Cutting planes from counting electrons and coupling spins: 10 electrons in 8 orbitals of methanethiol with its C–S bond stretched to 3.75 Å

Methanethiol (CH₄S, SMILES CS), with its C–S bond stretched from 1.82 to 3.75 Å. Bond lengths in Å: C–H3 1.09; S–H6 1.33. We keep 10 electrons in 8 delocalized RHF/6-31G* orbitals, named by their main parts, and freeze the other 16. Filled in the mean field: 1 = σ(S–H6) + s(S), 2 = σ(C–H3), 3 = σ(S–H6) − s(S), 4 = p(S), 5 = σ(C–S). Empty: 6 = σ*(C–S), 7 = σ*(S–H6), 8 = σ*(C–H3).

H = Σ h_pq E_pq + ½ Σ (pq|rs)(E_pq E_rs − δ_qr E_ps), where E_pq = a_p†a_q + b_p†b_q, and a and b annihilate up and down electrons. Our bounds are for this finite model, defined by these rounded integrals, with h_pq = h_qp, (pq|rs) = (qp|rs) = (rs|pq) and all others zero. Repulsion integrals under 10 were replaced by their mean field. All energies are in millihartree.
h11 = −3912, h22 = −2721, h33 = −3377, h44 = −3243, h55 = −2911, h66 = −2663, h77 = −2828, h88 = −1796, h13 = 11, h15 = −36, h16 = 13, h17 = −287, h25 = 5, h26 = −28, h28 = −76, h35 = 25, h36 = −20, h37 = −140, h56 = 411, h58 = −11, h68 = −25, h78 = −20
(11|11) = 519, (11|22) = 131, (11|33) = 460, (11|44) = 448, (11|55) = 339, (11|66) = 249, (11|77) = 474, (11|88) = 129, (22|22) = 707, (22|33) = 129, (22|44) = 130, (22|55) = 238, (22|66) = 391, (22|77) = 127, (22|88) = 638, (33|33) = 462, (33|44) = 399, (33|55) = 309, (33|66) = 231, (33|77) = 457, (33|88) = 127, (44|44) = 460, (44|55) = 316, (44|66) = 235, (44|77) = 379, (44|88) = 128, (55|55) = 324, (55|66) = 313, (55|77) = 294, (55|88) = 230, (66|66) = 417, (66|77) = 221, (66|88) = 376, (77|77) = 527, (77|88) = 124, (88|88) = 634
(13|13) = 117, (14|14) = 84, (15|15) = 53, (16|16) = 28, (17|17) = 73, (25|25) = 12, (26|26) = 33, (28|28) = 152, (34|34) = 31, (35|35) = 21, (36|36) = 11, (37|37) = 110, (45|45) = 16, (47|47) = 20, (56|56) = 144, (57|57) = 12, (68|68) = 23
(11|13) = 33, (11|17) = 59, (11|56) = −134, (22|15) = 18, (22|25) = −15, (22|28) = 10, (22|35) = −12, (22|56) = 153, (22|58) = 11, (22|68) = 23, (22|78) = 10, (33|13) = 10, (33|36) = 10, (33|56) = −113, (44|13) = −31, (44|17) = 57, (44|37) = 42, (44|56) = −118, (55|13) = −21, (55|17) = 36, (55|25) = 10, (55|26) = 14, (55|28) = 33, (55|37) = 28, (55|56) = −31, (66|13) = −15, (66|15) = 16, (66|17) = 22, (66|25) = 10, (66|26) = 23, (66|28) = 81, (66|35) = −10, (66|37) = 19, (66|56) = 91, (77|13) = 82, (77|37) = −71, (77|56) = −106, (88|15) = 17, (88|25) = −18, (88|26) = −12, (88|28) = −19, (88|35) = −12, (88|56) = 145, (88|68) = 17, (88|78) = 10
(13|37) = −85, (13|56) = 12, (14|34) = −30, (14|47) = 27, (15|16) = −38, (15|35) = −20, (15|36) = 13, (15|56) = 13, (15|57) = 15, (15|67) = −12, (16|35) = 14, (16|36) = −11, (16|57) = −12, (17|37) = 41, (17|56) = −24, (25|26) = 19, (25|28) = 12, (26|28) = 21, (26|56) = 10, (26|68) = 17, (28|56) = 41, (28|58) = −15, (28|68) = −17, (35|36) = −14, (35|56) = −11, (37|56) = −16, (45|46) = −12, (58|68) = 13

How far can a lower bound on the energy E of the lowest singlet be raised by linear inequalities that can be derived by hand, with no new matrix conditions? The variational 2-RDM (two-electron reduced density matrix) lower bound, or bootstrap, is a semidefinite program. Its unknowns are the one- and two-body moments (expectation values), and it minimizes ⟨H⟩ under conditions that the true state meets. The moments that it finds, the minimizer, need not be those of any state. They can be taken real, and averaged over spin rotations and the changes of orbitals' signs that leave H unchanged. We start with the sum rules ⟨N⟩ = 10, ⟨E_pq N⟩ = 10⟨E_pq⟩ and ⟨S²⟩ = 0, and with ⟨O†O⟩ ≥ 0 for every O that removes two electrons (the P condition), adds two (Q) or moves one (G). At each step we try several further conditions, and keep the cheapest that gains at least two thirds as much as the best.

For orbital 1, say, n1 = E11, m1 = 2 − n1, S1 is its spin, and z1, s1 and d1 project on zero, single and double occupation. A configuration lists the number of electrons in each orbital. The upper bound comes from a trial state, here the lowest singlet eigenvector, at −19046.703. Its main configurations, with their weights rounded down, are 22222000 67.6%, 22220200 22.2%, 22221100 7.4%, 22022020 0.58%, 20222002 0.49%, 22020220 0.18%. Numbers are computed in floating point unless they are called proved. Proved bounds are rounded outwards. Unproved energies and gains can be off by 1 in their last digit, as we round them so that they add up. Working uses the printed numbers, an expectation value given without working uses the unrounded moments, and a 0 may be a small number rounded.

Step 1. P, Q and G give −19050.988, which leaves a gap of 4.285. We show a few of the moments, rounded, in units of 10⁻⁴. We mostly pick ones that differ a lot from the trial state's, or that a test below depends on.
moment | meaning | trial state | minimizer
d7 | σ*(S–H6) doubly occupied | 121 | 140
m2n6 | holes in σ(C–H3) times electrons in σ*(C–S) | 147 | 380
m2n8 | holes in σ(C–H3) times electrons in σ*(C–H3) | 338 | 404
m5n6 | holes in σ(C–S) times electrons in σ*(C–S) | 9942 | 9594
n7n8 | electrons in σ*(S–H6) times electrons in σ*(C–H3) | 5 | 298
E82² | a pair from σ(C–H3) to σ*(C–H3) | −1713 | −1801
E71E65 | electrons from orbital 1 to σ*(S–H6) and from σ(C–S) to σ*(C–S) | 193 | 381
Against the trial state, the minimizer changes the terms of H that move no electrons by −2.80. Among the others, it saves most on moving a pair from σ(C–H3) to σ*(C–H3) (−1.32), then two electrons from orbital 1 and σ(C–S) to σ*(C–S) and σ*(S–H6) (−1.28), then two electrons from σ(C–H3) and σ(C–S) to σ*(C–S) and σ*(C–H3) (−1.25).
With K = n6 + n7 + n8 electrons excited, ⟨K(K − 1)⟩/⟨K⟩ would be 1 for double excitations alone. It is 0.95 in the trial state and 1.12 in the minimizer, whose excitations come in larger bunches.

To find the numbered tests, we scan thousands of simple inequalities at the minimizer, and pick a few that it breaks, favouring short ones with a large estimated gain.

(1) The spin of σ*(C–S) can couple to σ*(S–H6) only while that holds one electron, and S6·S7 is −¾ in a singlet and ¼ in a triplet. So S6·S7 ≥ −¾ s7.
⟨¾ s7 + S6·S7⟩ = ¾(5) + (−11) = −7.25, which is impossible. The trial state gives 2. Mixing in 7.25/9.25 ≈ 78% of the trial state would repair it, so alone it can close at most that much of the gap.

(2) An odd number of electrons in σ(C–H3), σ*(C–S) and σ*(C–H3) leaves a net spin. With Y = m2 − n6 − n8 + 1 and T = S2 + S6 + S8, Y + 2Tz is odd, so its square is at least 1, and averaging over rotations gives 3Y² + 4T² ≥ 3.
⟨Y²⟩ = ⟨1 + 3 m2 − n6 − n8 + 2 z2 + 2 d6 + 2 d8 − 2 m2n6 − 2 m2n8 + 2 n6n8⟩ = 10000 + 3(235) − 5287 − 215 + 2(97) + 2(2259) + 2(94) − 2(380) − 2(404) + 2(116) = 8767
⟨T²⟩ = ⟨¾ s2 + ¾ s6 + ¾ s8 + 2 S2·S6 + 2 S2·S8 + 2 S6·S8⟩ = ¾(41) + ¾(769) + ¾(26) + 2(13) + 2(−18) + 2(−12) = 593
⟨3Y² + 4T² − 3⟩ = 3(8767) + 4(593) − 30000 = −1327, which is impossible. The trial state gives 0.1.

A triangle inequality says that the probabilities of an occupation pattern on three spin orbitals and of its opposite have a nonnegative sum.
A condition's cost is its number of Lagrange multipliers: one for an equation or inequality, and r(r + 1)/2 for each spin block with r rows, which makes 6304 for P, Q and G. Its gain is the rise in the bound when we add it and solve again.
condition | cost | gain
(1) alone | 1 | 0.021
(2) alone | 1 | 0.616
(1) and (2) | 2 | 0.644
(1) for every choice of orbitals | 56 | 0.021
(2) for every choice of orbitals | 56 | 0.621
all triangle inequalities | 1120 | 0.750
We keep (2) alone, and the gap falls to 3.669.

Step 2.
moment | meaning | trial state | minimizer
d7 | σ*(S–H6) doubly occupied | 121 | 138
m4 | holes in p(S) | 6 | 140
m2n6 | holes in σ(C–H3) times electrons in σ*(C–S) | 147 | 239
S2·S6 | spin correlation of σ(C–H3) and σ*(C–S) | 2 | 21
E65 | an electron from σ(C–S) to σ*(C–S) | 1385 | 1313

(3) An odd number of electrons in σ(C–H3), σ*(C–S) and σ*(C–H3) leaves a net spin. With Y = m2 − n6 − n8 + 1 and T = S2 − S6 + S8, Y + 2Tz is odd, so 3Y² + 4T² ≥ 3.
⟨Y²⟩ = ⟨1 + 3 m2 − n6 − n8 + 2 z2 + 2 d6 + 2 d8 − 2 m2n6 − 2 m2n8 + 2 n6n8⟩ = 10000 + 3(226) − 5444 − 210 + 2(93) + 2(2280) + 2(93) − 2(239) − 2(396) + 2(183) = 9052
⟨T²⟩ = ⟨¾ s2 + ¾ s6 + ¾ s8 − 2 S2·S6 + 2 S2·S8 − 2 S6·S8⟩ = ¾(40) + ¾(885) + ¾(25) − 2(21) + 2(−17) − 2(−4) = 644.5
⟨3Y² + 4T² − 3⟩ = 3(9052) + 4(644.5) − 30000 = −266, which is impossible. The trial state gives 62. So alone it can close at most 266/328 ≈ 81% of the gap.

(4) W = S2·S5 − 3 S2·S6 vanishes unless σ(C–H3) has an unpaired electron. If only orbital 5 has one too, W ≥ −¾, and if only 6 has, W ≥ −¾. If both have, W is −½ in the quartet and ½ ± ½√13 in the doublets. So, rounding down, W ≥ −(11/8) s2.
⟨(11/8) s2 + S2·S5 − 3 S2·S6⟩ = (11/8)(40) + (−26) − 3(21) = −34, which is impossible. The trial state gives 38. So alone it can close at most 34/72 ≈ 47% of the gap.

(5) The spin of σ*(S–H6) can't pair fully with orbitals 1, 3 and 6 at once. They have spin j ≤ 3/2, and its product with a spin ½ is at least −(j + 1)/2. So S7·(S1 + S3 + S6) ≥ −(5/4) s7.
⟨(5/4) s7 + S1·S7 + S3·S7 + S6·S7⟩ = (5/4)(5) + 0 + (−1) + (−13) = −7.75, which is impossible. The trial state gives 10.9. So alone it can close at most 7.75/18.65 ≈ 42% of the gap.

condition | cost | gain
(3) alone | 1 | 0.096
(4) alone | 1 | 0.030
(5) alone | 1 | 0.021
(1) for every choice of orbitals | 56 | 0.028
(3) for every choice of orbitals | 168 | 0.102
(4) for every choice of orbitals | 336 | 0.056
all triangle inequalities | 1120 | 0.134
The last addition has cut the gain of all triangle inequalities from 0.750 to 0.134. We keep (3) alone, and the gap falls to 3.573.

Step 3.
moment | meaning | trial state | minimizer
d8 | σ*(C–H3) doubly occupied | 77 | 91
m2n7 | holes in σ(C–H3) times electrons in σ*(S–H6) | 5 | 293
n7n8 | electrons in σ*(S–H6) times electrons in σ*(C–H3) | 5 | 298
S6·S8 | spin correlation of σ*(C–S) and σ*(C–H3) | −6 | −14
E65 | an electron from σ(C–S) to σ*(C–S) | 1385 | 1352

(6) The spin of σ*(C–H3) can't pair fully with σ(C–H3) and σ*(C–S) at once. They have spin j ≤ 1. So S8·(S2 + S6) ≥ −s8.
⟨s8 + S2·S8 + S6·S8⟩ = 25 + (−17) + (−14) = −6, which is impossible. The trial state gives 5.9. So alone it can close at most 6/11.9 ≈ 50% of the gap.

(7) An odd number of electrons in σ(C–S) leaves a net spin. With Y = m5 − 1 and T = 2 S2 + S5 + 2 S8, Y + 2Tz is odd, so 3Y² + 4T² ≥ 3.
⟨Y²⟩ = ⟨1 − m5 + 2 z5⟩ = 10000 − 5307 + 2(2232) = 9157
⟨T²⟩ = ⟨3 s2 + ¾ s5 + 3 s8 + 4 S2·S5 + 8 S2·S8 + 4 S5·S8⟩ = 3(39) + ¾(843) + 3(25) + 4(−28) + 8(−17) + 4(3) ≈ 588
⟨3Y² + 4T² − 3⟩ = 3(9157) + 4(588) − 30000 = −177, which is impossible. The trial state gives 62. So alone it can close at most 177/239 ≈ 74% of the gap.

condition | cost | gain
(6) alone | 1 | 0.015
(7) alone | 1 | 0.038
(6) and (7) | 2 | 0.051
(6) for every choice of orbitals | 168 | 0.020
(7) for every choice of orbitals | 168 | 0.038
(4) for every choice of orbitals | 336 | 0.011
all triangle inequalities | 1120 | 0.038
We keep (7) alone, and the gap falls to 3.535.

One more scan finds no promising inequality that differs much from the earlier tests, so we stop.

Erdahl's T1 condition is ⟨O†O + OO†⟩ ≥ 0 for any sum O of products of three annihilators. The three-body terms cancel. T2 is like T1, but for products of a creator followed by two annihilators. T2′ extends T2 by letting each of its two squares add its own single annihilators, on any of the same orbitals, to O.
These three additions cost 3, and close 18% of the gap. Leaving out each addition in turn would lose 0.028, 0.099 and 0.038. For comparison, P, Q and G would leave 1.162 with all of T1 at a cost of 15792, or 0.074 with all of T2′ at a cost of 164856. On top of all of T2′, our inequalities would add next to nothing.

For the conditions that we kept, the Lagrange multipliers write H as a constant plus terms with nonnegative expectation values (a sum-of-squares certificate, too long to print). Rounding them and the trial state, checking in exact arithmetic and rounding the result outwards proves −19050.239 ≤ E ≤ −19046.703.
Evaluating the certificate in the trial state shows where the remaining gap is, rounded so as to add up: 0.503 in P, 0.925 in Q, 2.042 in G, 0.040 in (3) and 0.025 in (7). The other condition has under 0.001.